Handy–Bessis bounds for the potential 1/r + 0.5r⁴ (four dimensions, ℓ = 0)

A particle in four dimensions has H = p² + V(r), with V = 1/r + 0.5r⁴ and ħ = 2m = 1. Its angular momentum is ℓ = 0. Bound the lowest level of this sector, E₀.

Bounds, including derived ones, are rounded outwards (lower ones down, upper ones up). Widths and widening factors come from the printed numbers.

The reduced radial function u obeys −u″ + Uu = Eu, with U = 0.75r⁻² + r⁻¹ + 0.5r⁴, and vanishes at the origin like r^(3/2). The lowest state has no node, so μₜ = ∫rᵗ Gu dr, with G = r^(3/2), are the moments of a positive measure. For a test function Gh, (H − E)Gh = GR with
  R = −h″ − 3r⁻¹h′ + (0.5r⁴ + r⁻¹ − E)h.
At E = E₀, ∫GRu dr = 0. Taking h = rᵗ gives
  0.5μₜ₊₄ − Eμₜ + μₜ₋₁ − t(t + 2)μₜ₋₂ = 0
With μ₀ = 1, in terms of E, μ₁, μ₋₁, μ₂ and μ₃,
  μ₄ = 2E − 2μ₋₁
  μ₅ = −2 + 2Eμ₁ + 6μ₋₁
  μ₆ = 16 − 2μ₁ + 2Eμ₂
  μ₇ = 30μ₁ − 2μ₂ + 2Eμ₃

Their Hankel matrix must be positive, also when weighted by r⁻¹. For instance,
  μ₂μ₄ − μ₃² = 2Eμ₂ − 2μ₂μ₋₁ − μ₃² ≥ 0
  μ₃μ₅ − μ₄² = −4E² − 2μ₃ + 8Eμ₋₁ + 2Eμ₁μ₃ + 6μ₃μ₋₁ − 4μ₋₁² ≥ 0
Where that fails, some h has R > 0, which the integral above forbids at E₀. At E = 4,
  h = r² − 5r + 6.5
  h′ = 2r − 5
  h″ = 2
  R = 0.5r⁶ − 2.5r⁵ + 3.25r⁴ − 4r² + 21r − 39 + 21.5r⁻¹
R is positive for r > 0, with minimum 0.36 at r ≈ 1.17. As h > 0 too, the local energy E + R/h exceeds E, and E₀ > 4 (Barta).
At E = 5.7,
  h = r⁴ − 7.2r³ + 17r² − 11.8r − 3.14
  h′ = 4r³ − 21.6r² + 34r − 11.8
  h″ = 12r² − 43.2r + 34
  R = 0.5r⁸ − 3.6r⁷ + 8.5r⁶ − 5.9r⁵ − 7.27r⁴ + 42.04r³ − 128.1r² + 192.26r − 129.902 + 32.26r⁻¹
R is positive for r > 0, with minimum 0.061 at r ≈ 1.64. Here h changes sign at r ≈ 2.26. Kept only where h < 0, so that hR < 0, the test function is a trial state of energy below E, so E₀ < 5.7.
The table has the best bounds found as more moments are used, each with an exactly checked h. Diagonalization guides the search for E. The interval's width is relative to the first excitation energy in this sector, E₁ − E₀ ≈ 6.71.

moments up to | matrix size | E₀ | width | seconds
r⁴ | 3 | ≥ 1.4 | — | 0.02
r⁶ | 4 | ≥ 4.3 | — | 0.03
r⁸ | 5 | [4.4, 5.61] | 0.18 | 0.04
r¹⁰ | 6 | [5.22, 5.61] | 0.058 | 0.04
r¹² | 7 | [5.22, 5.297] | 0.011 | 0.05
r¹⁴ | 8 | [5.2793, 5.295] | 0.0023 | 0.06
r¹⁶ | 9 | [5.2802, 5.2833] | 4.6×10⁻⁴ | 0.08
r²⁰ | 11 | [5.28245, 5.282558] | 1.6×10⁻⁵ | 0.1
r²⁴ | 13 | [5.2825215, 5.2825251] | 5.4×10⁻⁷ | 0.2
r²⁸ | 15 | [5.28252360, 5.28252371] | 1.6×10⁻⁸ | 0.3

With moments up to r¹⁰: leaving out the matrix weighted by r⁻¹ widens the interval to [2.7, 9.9], by a factor of 18. Any positive factor may multiply both the measure and the test function, which changes the recursion. With moments up to r¹⁰, and factors scaled to the diagonalized state's size:

factor | E₀ | width
exp(−0.7r) | [5.13, 5.45] | 0.048
exp(−2r) | [5.15, 5.45] | 0.045
exp(−4r) | [4.93, 5.39] | 0.069
exp(−0.3r²) | [5.21, 5.307] | 0.014
exp(−0.7r²) | [5.2788, 5.309] | 0.0045
exp(−2r²) | [−31.8, 6.2] | 5.7

With the factor exp(−0.7r²),
  R = −h″ + (2.8r − 3r⁻¹)h′ + (0.5r⁴ − 1.96r² + 5.6 + r⁻¹ − E)h
  0.5μₜ₊₄ − 1.96μₜ₊₂ + [2.8(t + 2) − E]μₜ + μₜ₋₁ − t(t + 2)μₜ₋₂ = 0
At E = 5.1,
  h = r⁴ − 8r³ + 16r² − 3r + 21.4
  h′ = 4r³ − 24r² + 32r − 3
  h″ = 12r² − 48r + 32
  R = 0.5r⁸ − 4r⁷ + 6.04r⁶ + 14.18r⁵ − 8.96r⁴ − 64.32r³ + 23.656r² + 126.1r − 120.3 + 30.4r⁻¹
R is positive for r > 0, with minimum 0.35 at r ≈ 1.41. Also h > 0, so E₀ > 5.1.
At E = 5.37,
  h = r⁴ − 2.8r² − 5.3r − 15
  h′ = 4r³ − 5.6r − 5.3
  h″ = 12r² − 5.6
  R = 0.5r⁸ − 3.36r⁶ − 2.65r⁵ + 9.418r⁴ + 11.388r³ − 10.924r² − 18.859r + 13.65 + 0.9r⁻¹
R is positive for r > 0, with minimum 0.054 at r ≈ 0.978. Here h changes sign at r ≈ 2.64, so E₀ < 5.37.

moments up to | E₀ with this factor | width | seconds
r⁴ | ≥ 4.3 | — | 0.02
r⁶ | [4.83, 6.0] | 0.17 | 0.03
r⁸ | [5.13, 5.35] | 0.033 | 0.04
r¹⁰ | [5.2788, 5.309] | 0.0045 | 0.05
r¹² | [5.2789, 5.2833] | 6.6×10⁻⁴ | 0.06
r¹⁴ | [5.28233, 5.28288] | 8.2×10⁻⁵ | 0.07
r¹⁶ | [5.282495, 5.282567] | 1.1×10⁻⁵ | 0.09
r²⁰ | [5.28252347, 5.2825249] | 2.1×10⁻⁷ | 0.1

Together, these bounds put E₀ in [5.28252360, 5.28252371]. E₀ is concave in the coefficient of r⁻¹ in V, with slope ⟨r⁻¹⟩. The same method gives E₀ ≥ 4.9872372 at 0.7 and E₀ ≥ 5.5737856 at 1.3. The chords to E₀ ≤ 5.28252371 at 1 put ⟨r⁻¹⟩ in [0.970, 0.985], and diagonalization gives 0.977.

Perturbation theory about the Coulomb potential −6/r, whose lowest state is r^(3/2) exp(−2r), multiplies that state by 1 + h₁ + h₂ + …, with
  h₁ = (17920r − 1575r² − 840r³ − 420r⁴ − 192r⁵)/7680
  h₂ = (9461590075r² − 908371800r³ − 249826500r⁴ − 37060800r⁵ + 13812960r⁶ + 80812800r⁷ + 24050880r⁸ + 5949440r⁹ + 1032192r¹⁰)/3303014400
Its partial sums, of the terms as rounded, compare with the best bounds on E₀ as follows.

order | energy term | sum | (sum − nearer bound)/(E₁ − E₀)
0 and 1 | 1339/192 ≈ 6.97 | 6.97 | 0.25
2 | ≈ −6.58 | 0.39 | −0.73
3 | ≈ 158.36 | 158.75 | 23

Let E* be the lowest level for ℓ = 1. With test functions r^(5/2) exp(−0.7r²) h,
  R = −h″ + (2.8r − 5r⁻¹)h′ + (0.5r⁴ − 1.96r² + 8.4 + r⁻¹ − E)h
  0.5μₜ₊₄ − 1.96μₜ₊₂ + [2.8(t + 3) − E]μₜ + μₜ₋₁ − t(t + 4)μₜ₋₂ = 0
  μ₄ = −16.8 + 2E − 2μ₋₁ + 3.92μ₂
  μ₅ = −2 − 22.4μ₁ + 2Eμ₁ + 10μ₋₁ + 3.92μ₃
  μ₆ = (−26160 + 4900E − 1250μ₁ − 4900μ₋₁ − 7896μ₂ + 1250Eμ₂)/625
At E = 7.77,
  h = r⁴ − 7r³ + 14r² − 9.4r + 13
  h′ = 4r³ − 21r² + 28r − 9.4
  h″ = 12r² − 42r + 28
  R = 0.5r⁸ − 3.5r⁷ + 5.04r⁶ + 9.02r⁵ − 9.11r⁴ − 43.786r³ + 22.74r² + 128.758r − 169.21 + 60r⁻¹
R is positive for r > 0, with minimum 0.088 at r ≈ 1.55. Also h > 0, so E* > 7.77.
At E = 8.4,
  h = r² − 2.7r − 0.3
  h′ = 2r − 2.7
  h″ = 2
  R = 0.5r⁶ − 1.35r⁵ − 2.11r⁴ + 5.292r³ + 6.188r² − 6.56r − 14.7 + 13.2r⁻¹
R is positive for r > 0, with minimum 0.22 at r ≈ 1.15. Here h changes sign at r ≈ 2.81, so E* < 8.4.
Moments up to r²⁰ put E* in [7.8928339, 7.8928351], and E* − E₀ in [2.61031019, 2.61031150].